A particle in a convex octagon

The vertices are A(4, 0), B(6, 0), C(8, 1), D(9, 3), E(4, 5), F(2, 5), G(1, 4) and H(0, 1). Bound the lowest eigenvalue λ of the continuum −∇² with hard walls.

Bounds are rounded outwards (lower ones down, upper ones up), and mean energies are rounded up. Gaps and errors come from the printed bounds.

Each side has a linear function d that vanishes on it, and a point's distance from it is d/|∇d|.

side | function | length | value at (4, 5/2) | length/distance
AB | d₁ = y | 2 | 5/2 | 4/5
BC | d₂ = 2y + 6 − x | √5 | 7 | 5/7
CD | d₃ = y + 15 − 2x | √5 | 19/2 | 10/19
DE | d₄ = 33 − 2x − 5y | √29 | 25/2 | 58/25
EF | d₅ = 5 − y | 2 | 5/2 | 4/5
FG | d₆ = x + 3 − y | √2 | 9/2 | 4/9
GH | d₇ = 3x + 1 − y | √10 | 21/2 | 20/21
HA | d₈ = x + 4y − 4 | √17 | 10 | 17/10

The area is S = 32, the perimeter P = 22.557, and the last column adds up to Q = 8.2574. As d₄ + 3d₅ + 2d₈ = 40, the inradius is R ≤ 40/(√29 + 3 + 2√17) ≤ 2.406. With j = 2.4048255… the first zero of J₀, the classical inequalities for convex regions give:

name | inequality | bound
Hersch | λ ≥ (π/2R)² | 0.4262
Makai | λ ≥ (πP/4S)² | 0.3065
Faber–Krahn | λ ≥ πj²/S | 0.5677
Pólya–Szegő | λ ≤ j²Q/2S | 0.7462
Pólya | λ ≤ (πP/2S)² | 1.227

Next, |∇ψ|² = (1/10)(∂xψ + 3∂yψ)² + (1/10)(3∂xψ − ∂yψ)². The longest chords in these directions are (20/13)×(1, 3) (between E and (32/13, 5/13)) and (17/7)×(3, −1) (between G and (58/7, 11/7)). On a chord t×v, the squared derivative along v costs at least π²/t², so λ ≥ π²(169/4000 + 49/2890) ≥ 0.5843.

Barta's bound is the infimum of −∇²φ/φ for a positive φ. With φ = d₁^0.1 d₂^0.2 d₃^0.8 d₄^0.9 d₅^0.1 d₆^0.6 d₇^0.4 d₈^0.9 that ratio is

0.09/d₁² + 0.8/d₂² + 0.8/d₃² + 2.61/d₄² + 0.09/d₅² + 0.48/d₆² + 2.4/d₇² + 1.53/d₈² − 0.08/(d₁d₂) − 0.16/(d₁d₃) + 0.9/(d₁d₄) + 0.02/(d₁d₅) + 0.12/(d₁d₆) + 0.08/(d₁d₇) − 0.72/(d₁d₈) − 1.28/(d₂d₃) + 2.88/(d₂d₄) + 0.08/(d₂d₅) + 0.72/(d₂d₆) + 0.8/(d₂d₇) − 2.52/(d₂d₈) + 1.44/(d₃d₄) + 0.16/(d₃d₅) + 2.88/(d₃d₆) + 4.48/(d₃d₇) − 2.88/(d₃d₈) − 0.9/(d₄d₅) − 3.24/(d₄d₆) + 0.72/(d₄d₇) + 35.64/(d₄d₈) − 0.12/(d₅d₆) − 0.08/(d₅d₇) + 0.72/(d₅d₈) − 1.92/(d₆d₇) + 3.24/(d₆d₈) + 0.72/(d₇d₈).

Exact Bernstein coefficients on 10 triangles show it to be at least 0.51. At (4.1, 2.5), where d = (2.5, 6.9, 9.3, 12.3, 2.5, 4.6, 10.8, 10.1), it is 0.5114. This bound is below Faber–Krahn's.

Crouzeix–Raviart elements prove λ₂ ≥ 1.26, so Temple's bound is mean − variance/(1.26 − mean). The trial states are d₁d₂d₃d₄d₅d₆d₇d₈ times a polynomial. The mean energy and variance below belong to the polynomial that is best for Temple, and Rayleigh's upper bound has its own.

degree | terms | mean | variance | Temple | Rayleigh | gap/Rayleigh | time
0 | 1 | 0.8099 | 0.552 | no bound | 0.8099 | – | 6 ms
1 | 3 | 0.7937 | 0.548 | no bound | 0.7909 | – | 7 ms
2 | 6 | 0.7399 | 0.475 | no bound | 0.7117 | – | 8 ms
4 | 15 | 0.7300 | 0.403 | no bound | 0.6865 | – | 10 ms
6 | 28 | 0.7201 | 0.34543 | 0.0802 | 0.6778 | 88% | 20 ms
8 | 45 | 0.7118 | 0.29596 | 0.1719 | 0.6746 | 75% | 40 ms

Lehmann–Goerisch with 1196 quintic finite-element functions gives 0.6717093 ≤ λ ≤ 0.6717099. Measured from the latter, Temple's error at degree 8 is about 170 times Rayleigh's. At A, with 166.0°, ψ grows as r^1.08, but these polynomials as r².